Is there a gap in a weighted Fredkin chain?

Each site of an infinite chain has the states |u⟩, |d⟩, and H = Σhᵢ, where hᵢ acts on 3 consecutive sites as P₁ + P₂ + P₃, with orthogonal projectors on
P₁: |udu⟩ − 2|uud⟩
P₂: 2|dud⟩ − 3|udd⟩
P₃: |uuu⟩
Bound Δ, the infimum of the positive spectrum over all finite defects and domain walls between zero-energy states.

All bounds are rounded outwards (lower ones down, upper ones up). The percentage width comes from the printed bounds, as does the percentage after “at least”, which is rounded down.

The moves conserve the count N(d). Up to period 3, the repeating pattern on which no term acts is d.

Upper bounds. H maps a finite defect in such patterns only to other shapes and positions of it, and any positive level among these is at least Δ (z is the Bloch phase per step, tried at ±1). A search of hundreds of defects for low levels gave this example:
- …ddd u ddd… only hops, in steps of 1. On it 13H = 13 − 6z − 6z⁻¹. At z = 1 this is 1/13.

On 4 sites, h₁+h₂ splits the strings on which it acts into connected classes:
uuuu: 2
uuud uudu uduu: [[9,−2,0], [−2,5,−2], [0,−2,1]]/5, characteristic polynomial (x − 1)(25x² − 50x + 1), eigenvalues (5 − 2√6)/5, 1, (5 + 2√6)/5
uudd udud: [[97,−56], [−56,33]]/65, characteristic polynomial 65x² − 130x + 1, eigenvalues (65 − 8√65)/65, (65 + 8√65)/65
uddu duud dudu: [[45,0,−30], [0,52,−26], [−30,−26,33]]/65, characteristic polynomial x(65x² − 130x + 61), eigenvalues 0, (65 − 2√65)/65, (65 + 2√65)/65
uddd dudd ddud: [[9,−6,0], [−6,13,−6], [0,−6,4]]/13, eigenvalues 0, 7/13, 19/13
duuu: 1

On 5 sites, h₁+h₂+h₃ has these classes:
uuuuu: 3
uuuud uuudu uuduu uduuu: [[14,−2,0,0], [−2,10,−2,0], [0,−2,5,−2], [0,0,−2,6]]/5, characteristic polynomial (x − 2)(25x³ − 125x² + 172x − 64), eigenvalues 0.608, 1.41, 2, 2.98
uuudd uudud uuddu uduud ududu: [[162,−56,0,0,0], [−56,85,0,−26,0], [0,0,97,0,−56], [0,−26,0,65,−26], [0,0,−56,−26,46]]/65, eigenvalues 0.0126, 0.630, 1.30, 2.09, …
uuddd ududd uddud duudd dudud: [[97,−56,0,0,0], [−56,78,−30,0,0], [0,−30,65,0,−30], [0,0,0,97,−56], [0,0,−30,−56,53]]/65, eigenvalues 0.00603, 0.386, 1.17, 2.12, …
udduu duuud duudu duduu: [[45,0,0,−30], [0,117,−26,0], [0,−26,65,−26], [−30,0,−26,33]]/65, characteristic polynomial 325x⁴ − 1300x³ + 1618x² − 636x + 9, eigenvalues 0.0147, 0.775, 1.23, 1.99
udddu duddu dduud ddudu: [[45,−30,0,0], [−30,65,0,−30], [0,0,52,−26], [0,−30,−26,33]]/65, characteristic polynomial x(x − 1)(845x² − 1690x + 613), eigenvalues 0, (65 − 2√290)/65, 1, (65 + 2√290)/65
udddd duddd ddudd dddud: [[9,−6,0,0], [−6,13,−6,0], [0,−6,13,−6], [0,0,−6,4]]/13, characteristic polynomial x(x − 1)(169x² − 338x + 97), eigenvalues 0, (13 − 6√2)/13, 1, (13 + 6√2)/13
duuuu: 2
dduuu: 1

Lower bounds. Let εₘ be the least nonzero level of m consecutive terms with open ends. Terms more than 2 apart commute, so their products are ≥ 0, and ‖h‖ ≤ 1. Squaring the block and adding its translates, as Knabe did, then gives Δ ≥ (mεₘ − 2²)/(m − 2), which no length below makes positive. More flexibly, a semidefinite program makes Σᵢⱼhᵢhⱼ/(m − |i − j|) − γΣhᵢ/m + Y⊗1 − 1⊗Y ≥ 0 on the block, where Y acts on the excited states of m − 1 terms, within each class of strings that they connect. Over all translates Y cancels and only distant products are missing, so H² ≥ γH and Δ ≥ γ.
m | largest matrix | εₘ ≥ | in the class of | unknowns in Y | γ | seconds
3 | 5 | 0.00603 | uuddd | 17 | fails (≈ −0.45) | 0.02
4 | 9 | 0.00533 | uudddd | 65 | fails (≈ −0.036) | 0.03
5 | 14 | 0.00503 | uuddddd | 219 | 0.0491 | 0.1
6 | 28 | 0.00490 | uudddddd | 749 | 0.0739 | 0.3
7 | 48 | 0.00483 | uuddddddd | 2561 | 0.0769230 | 3
8 | 90 | 0.00481 | uudddddddd | – | not run | 0.06
9 | 165 | 0.00479 | uuddddddddd | – | not run | 0.1

What mattered at m = 6. Each version of that inequality is limited by a worst block state (uncertified), whose products at distance 0, 1, … add up to about the best γ, in units of its energy. With Y = 0 it has 1, 2, 8, 51, 26, 12% of its energy on successive terms, whereas Y forces equal shares.
version | % of its energy in the leading parts of h | products by distance | γ
Y = 0 | P₂: 43, P₁: 39, P₃: 18 | 1.000, −0.670, −0.647, 0.001, 0.0001, ≈0 | none
no products beyond distance 2 | P₂: 58, P₁: 24, P₃: 18 | 1.000, −0.592, −0.509 | none
full | P₂: 54, P₃: 28, P₁: 18 | 1.0000, −0.5327, −0.5010, 0.0687, 0.0291, 0.0099 | 0.0739

So 0.0769230 ≤ Δ ≤ 1/13, a width of under 0.001% of the upper bound. The level ε₉ ≤ 0.00480, with ≈0, ≈0, ≈0, <1, <1, 2, 10, 47, 41% of its energy on successive terms, lies at least 93% below Δ: the ends put it inside the bulk gap.